Delsarte–Yudin bounds for 66 particles on the sphere S² with the Hertzian repulsion max(0, 1 − r/1.4)^(5/2)

N = 66 classical particles lie on the unit sphere in ℝ³, and r is the chord between two. The energy E sums max(0, 1 − r/1.4)^(5/2) over all 2145 pairs, and E₀ is its minimum. Particles may coincide.

Bounds are rounded outwards (lower ones down, upper ones up). Gaps and the slack on the trial come from the printed bounds, and shares of the slack are rounded so that they add up.

Write max(0, 1 − r/1.4)^(5/2) as f(t), with t = x·y = 1 − r²/2. The zonal polynomials of S² are P₁ = t, P₂ = (3t² − 1)/2, P₃ = (5t³ − 3t)/2, P₄ = (35t⁴ − 30t² + 3)/8, P₅ = (63t⁵ − 70t³ + 15t)/8, … By the addition theorem, each structure factor S_k = 1 + (1/33) Σ_pairs P_k(t) is a sum of squares. For h = Σ c_k P_k,
E = 2178 c₀ − 33 h(1) + Σ_pairs (f − h) + 33 Σ_(k≥1) c_k S_k,
so E₀ ≥ 2178 c₀ − 33 h(1) if h ≤ f and c₁, c₂, … ≥ 0. Numerically f = 0.0622 + 0.156 P₁ + 0.181 P₂ + 0.148 P₃ + 0.0967 P₄ + 0.0588 P₅ + 0.0407 P₆ + 0.0324 P₇ + 0.0257 P₈ + … No coefficient with 1 ≤ k ≤ 20 is below −10⁻⁵.

Linear programs find h, and interval arithmetic proves h ≤ f. The dual optimum (uncertified) gives a particle w partners at each contact point t, and its first negative S_k shows the least degree worth trying next. Up to degree 1 nothing beats h = 0 noticeably.
degree | t (w) with w ≥ 0.01 | f(t) | lower bound | next S_k ≤ −0.002 (k ≤ 30) | seconds
2 | −1 (16.2), 0.313 (48.8) | 0, 0.011 | 17.1 | S₃ = −34 | 0.05
3 | −0.584 (32.5), 0.552 (32.5) | 0, 0.06 | 64.1 | S₄ = −24 | 0.08
4 | −1 (7.2), −0.302 (33.2), 0.662 (24.5) | 0, 0, 0.109 | 88.6 | S₅ = −25 | 0.09
5 | −0.781 (17.8), −0.09 (14.3), 0.05 (15.1), 0.747 (17.9) | 0, 0, 3×10⁻⁵, 0.17 | 100.43 | S₆ = −18 | 0.1
7 | −0.864 (11.2), −0.354 (21.1), 0.312 (21.1), 0.826 (11.6) | 0, 0, 0.011, 0.255 | 104.98 | S₈ = −16 | 0.06
9 | −0.915 (7.1), −0.588 (13.6), −0.187 (10.7), 0.107 (11.8), 0.53 (14), 0.87 (7.8) | 0, 0, 0, 0.0004, 0.052, 0.322 | 107.820 | S₁₀ = −9.0 | 0.1
12 | −1 (1.3), …, 0.224 (10), 0.345 (4.3), 0.637 (10.3), 0.889 (6.1) | 0, …, 0.004, 0.014, 0.096, 0.359 | 108.229 | S₁₃ = −6.4 | 0.08
30 | −1 (0.33), …, 0.487 (5.2), 0.641 (5.8), 0.76 (2.6), 0.896 (5.3) | 0, …, 0.04, 0.098, 0.181, 0.373 | 108.3156 | – | 0.2

The best of 300 descents has, numerically, the point group C2, 33 kinds of site and the Delaunay coordinations 5 (×14), 6 (×50), 7 (×2), with t from −1 to 0.912. Its S_k start 8×10⁻⁷, 3.5×10⁻⁶, 3.0×10⁻⁶, 1.5×10⁻⁵, 0.00017, 0.00099, 0.0013, 0.0027. Its verified energy gives 108.3156 ≤ E₀ ≤ 108.3590. Random positions average 133.47, so the correlation energy (the amount that the upper bound saves) is 25.11. Relative to the correlation energy, the gap is 363% at degree 2, 176% at 3, 79% at 4, 32% at 5, 13% at 7, 2.1% at 9, 0.52% at 12 and 0.17% at 30.

A short certificate is exactly
h = 0.05987 + 0.1495 P₁ + 0.171 P₂ + 0.1352 P₃ + 0.0813 P₄ + 0.0419 P₅ + 0.0227 P₆ + 0.0142 P₇ + 0.0076 P₈ + 0.0026 P₉,
with h ≤ f proved on 35 subintervals. It has h(1) = 0.68587 against f(1) = 1, so E₀ ≥ 107.763. Its slack on the trial is 0.596. From unrounded values, the S_k supply 0.4% of that. The table shares out the rest, assigning the trial's pairs to the nearest local minimum of f − h.
t | P₁, P₂, P₃, P₄, P₅, P₆, P₇, P₈, P₉ | f | h | pairs | share of slack
−0.911 | −0.911, 0.745, −0.524, 0.276, −0.034, −0.173, 0.323, −0.399, 0.4 | 0 | −0.00007 | 276 | 9.8%
−0.581 | −0.581, 0.006, 0.381, −0.392, 0.105, 0.215, −0.322, 0.163, 0.107 | 0 | −0.00003 | 403 | 5.1%
−0.185 | −0.185, −0.449, 0.262, 0.252, −0.293, −0.11, 0.289, −0.004, −0.256 | 0 | −0.00004 | 406 | 5.1%
0.111 | 0.111, −0.482, −0.163, 0.329, 0.196, −0.235, −0.217, 0.16, 0.226 | 0.00049 | 0.00049 | 389 | 11.9%
0.528 | 0.528, −0.082, −0.424, −0.33, 0.025, 0.3, 0.272, 0.007, −0.235 | 0.05180 | 0.05180 | 426 | 28.4%
0.87 | 0.87, 0.635, 0.341, 0.043, −0.206, −0.364, −0.412, −0.353, −0.214 | 0.32231 | 0.32226 | 245 | 39.3%

The same h gives E₀ ≥ 0.029935N² − 0.342935N for every N.
N | lower | upper
64 | 100.665 | 101.172
65 | 104.184 | 104.738
66 | 107.763 | 108.3590
67 | 111.401 | 112.043
68 | 115.099 | 115.793